A donor in a parabolic dot and a tilted magnetic field

The dot has frequency 2 along an axis at sin²θ = 0.64 to z, and 0.5 across it, and B = 0.5 lies along z. In effective atomic units and without spin, H = ½(p + A)² + 1.325x² + 0.125y² + 0.8z² + 1.8xz − 1/r, with A = (−0.25y, 0.25x, 0). Enclose E, the lowest level with even parity under inversion, in the 3D continuum.

Bounds, including intermediate ones, are rounded outwards (lower ones down, upper ones up), and each ε up to which W ≥ 0 is proved is rounded down. Gaps and percentages come from the printed numbers.

Expanded, H = H₀ − 1/r with H₀ = ½p² + 1.35625x² + (5/32)y² + 0.8z² + 1.8xz + 0.25L_z. Its normal modes have Ω⁶ − 4.75Ω⁴ + 2.4625Ω² − 0.25 = 0, or Ω = 0.3693, 0.6627 and 2.043. So its spectrum in the sector starts at E₀ ≈ 1.538.

By the diamagnetic inequality, 0.31(p + A)² − 1/r ≥ −0.5/0.62. The rest of H is at least 0.933, so E ≥ 0.126. Giving 0.31p² to the attraction puts its level n = 1 at −0.5/0.62. Then H₀ − 0.31p² has Ω⁶ − 1.8825Ω⁴ + 0.3615Ω² − 0.006797 = 0, or Ω = 0.1452, 0.4395 and 1.292, so it's at least 0.938. Together, E ≥ 0.131. From above, the trial function e^(−λr) with nℓ, m = 1s, 0 has ⟨H⟩ = 0.5λ² − λ + 2.3125/λ², and λ = 1.8 gives E ≤ 0.534.

To prove E ≥ ε, show that H − ε has no negative eigenvalue. For a share t of the kinetic energy, write H − ε = [t(p² + λ²)/2 − 1/r] + W. The bracket is diagonal in the Sturmians, which are Coulomb functions with the common exponent λ and ⟨1/r⟩ = 1. Its entries are tλn − 1, with n = radial nodes + ℓ + 1, so only the first few are negative. If W ≥ 0, then W ≥ WP(PWP)⁻¹PW for any projector P (Aronszajn), and with P on a few Sturmians that leaves a finite matrix. For one function φ, with w = ⟨s, Wφ⟩ on each Sturmian s, the determinant changes sign, so that one negative eigenvalue is lifted, if ⟨φ, Wφ⟩ + Σw²/(tλn − 1) < 0. Sturmians left out of a table have w = 0.

Take t = 0.386, λ = 2.2 and ε = 0.26. Then H₀ − 0.193p² has Ω⁶ − 2.96475Ω⁴ + 0.933378Ω² − 0.0457076 = 0, or Ω = 0.24551, 0.53856 and 1.6169, so it's at least 1.2004. That is at least ε + tλ²/2 = 1.19412, so W ≥ 0. For the single Sturmian φ with nℓ, m = 1s, 0, which L_z annihilates,
  Wφ = [1.3508/r − 2.68 + 1.35625x² + (5/32)y² + 0.8z² + 1.8xz]φ.
The table has each operator's element between s and φ at λ = 1. By scaling, w is their sum with the weights −2.68/2.2 ≈ −1.2182, 1.35625/2.2³ ≈ 0.12737, 0.15625/2.2³ ≈ 0.014674, 0.8/2.2³ ≈ 0.075131 and 1.8/2.2³ ≈ 0.16905, plus 1.3508 for s = φ.
s (nℓ, m) | overlap | x² | y² | z² | xz | w | tλn − 1 | w²/(tλn − 1)
1s, 0 | 1 | 1 | 1 | 1 | 0 | 0.3498 | −0.1508 | −0.8114
2s, 0 | −√2/2 | −3√2/2 | −3√2/2 | −3√2/2 | 0 | 0.4007 | 0.6984 | 0.2299
3s, 0 | 0 | √3 | √3 | √3 | 0 | 0.3762 | 1.5476 | 0.09145
3d, 2 | 0 | 3/2 | −3/2 | 0 | 0 | 0.1690 | 1.5476 | 0.01846
3d, 1 | 0 | 0 | 0 | 0 | −3/2 | −0.2536 | 1.5476 | 0.04156
3d, 0 | 0 | −√6/2 | −√6/2 | √6 | 0 | 0.01006 | 1.5476 | 6.5e-5
3d, −1 | 0 | 0 | 0 | 0 | 3/2 | 0.2536 | 1.5476 | 0.04156
3d, −2 | 0 | 3/2 | −3/2 | 0 | 0 | 0.1690 | 1.5476 | 0.01846
4s, 0 | 0 | −1/2 | −1/2 | −1/2 | 0 | −0.1086 | 2.3968 | 0.004921
4d, 2 | 0 | −√6/4 | √6/4 | 0 | 0 | −0.06901 | 2.3968 | 0.0020
4d, 1 | 0 | 0 | 0 | 0 | √6/4 | 0.1035 | 2.3968 | 0.004469
4d, 0 | 0 | 1/2 | 1/2 | −1 | 0 | −0.004109 | 2.3968 | 7.0e-6
4d, −1 | 0 | 0 | 0 | 0 | −√6/4 | −0.1035 | 2.3968 | 0.004469
4d, −2 | 0 | −√6/4 | √6/4 | 0 | 0 | −0.06901 | 2.3968 | 0.0020
The last column and ⟨φ, Wφ⟩ = 0.3498 add up to −0.0023 < 0. That lifts the bracket's only negative entry, so E ≥ 0.26.

Now P takes all Sturmians with n ≤ N. The upper bound is Rayleigh–Ritz's in the same shells, with its own λ, and both are checked in interval arithmetic.
N | functions | λ | t | lower | upper | gap/binding | seconds, given λ
1 | 1 | 2.2 | 0.386 | 0.261 | 0.54 | 0.23 | 0.02
2 | 2 | 3 | 0.237 | 0.270 | 0.44 | 0.14 | 0.02
3 | 8 | 2.5 | 0.313 | 0.2921 | 0.329 | 0.030 | 0.03
5 | 29 | 3 | 0.2327 | 0.2973 | 0.3013 | 0.0032 | 0.07
7 | 72 | 3 | 0.2324 | 0.29868 | 0.29904 | 2.9e-4 | 0.2
10 | 190 | 4 | 0.1406 | 0.298798 | 0.298831 | 2.7e-5 | 0.5
14 | 504 | 5 | 0.09316 | 0.29881681 | 0.29881764 | 6.7e-7 | 7
With E₀ ≈ 1.537565819, the binding energy obeys 1.23874817 ≤ E₀ − E ≤ 1.23874901, and relative gaps use its lower end. The earlier lower bounds fall short of the best upper one by 14% (diamagnetic inequality), 14% (shared kinetic energy) and 3.1% (one-function projection).

Perturbation theory from −1/2 adds 2.3125 at first order, and −19.16 (ℓ = 0) and −17981/1536 (ℓ = 2) at second order. Its total, −29.1, is below the best lower bound by 2370% of the binding energy.

Keeping only the lowest angular momenta, at N = 10 and the same λ, with t searched afresh:
max ℓ | its weight in ψ at N = 14 (uncertified) | lower | upper
0 | 0.9617 | 0.277 | 0.42
2 | 0.0362 | 0.2974 | 0.310
4 | 0.0019 | 0.29867 | 0.2999
6 | 1.3e-4 | 0.298783 | 0.29893

At N = 10 and λ = 4, a small t leaves more Sturmians with tλn < 1, and a large t makes W ≥ 0 fail sooner:
t | 1/(tλ) | W ≥ 0 is proved up to ε = | lower
0.01 | 25.0 | 1.449 | none found
0.04 | 6.25 | 1.186 | 0.29822
0.08 | 3.13 | 0.834 | 0.29865
0.1406 | 1.78 | 0.299 | 0.298798
0.28 | 0.893 | −0.939 | −0.94

The best Ritz function's moments (uncertified), with the first trial's in brackets, are ⟨1/r⟩ ≈ 1.53 (1.80), ⟨x²⟩ ≈ 0.281 (0.309), ⟨y²⟩ ≈ 0.421 (0.309), ⟨z²⟩ ≈ 0.347 (0.309), ⟨xz⟩ ≈ −0.106 (0) and ⟨L_z⟩ ≈ −0.0127 (0).

Other levels, bounded the same way:
sector | level | lower | upper | level − E ≥ | ≤
odd ℓ | 1 | 1.2545 | 1.2550 | 0.9556 | 0.9562

The sector's lowest level of H + gz² is concave in g, and its slope is the mean ⟨z²⟩. So the chords between lower bounds at ±g and E ≤ 0.29881764 enclose that mean.
g | lower at g | lower at −g | mean ≥ | ≤
0.04 | 0.31246998 | 0.28465986 | 0.341 | 0.354
0.004 | 0.30020369 | 0.29742445 | 0.3465 | 0.3483
0.0004 | 0.29895571 | 0.29867720 | 0.3451 | 0.3511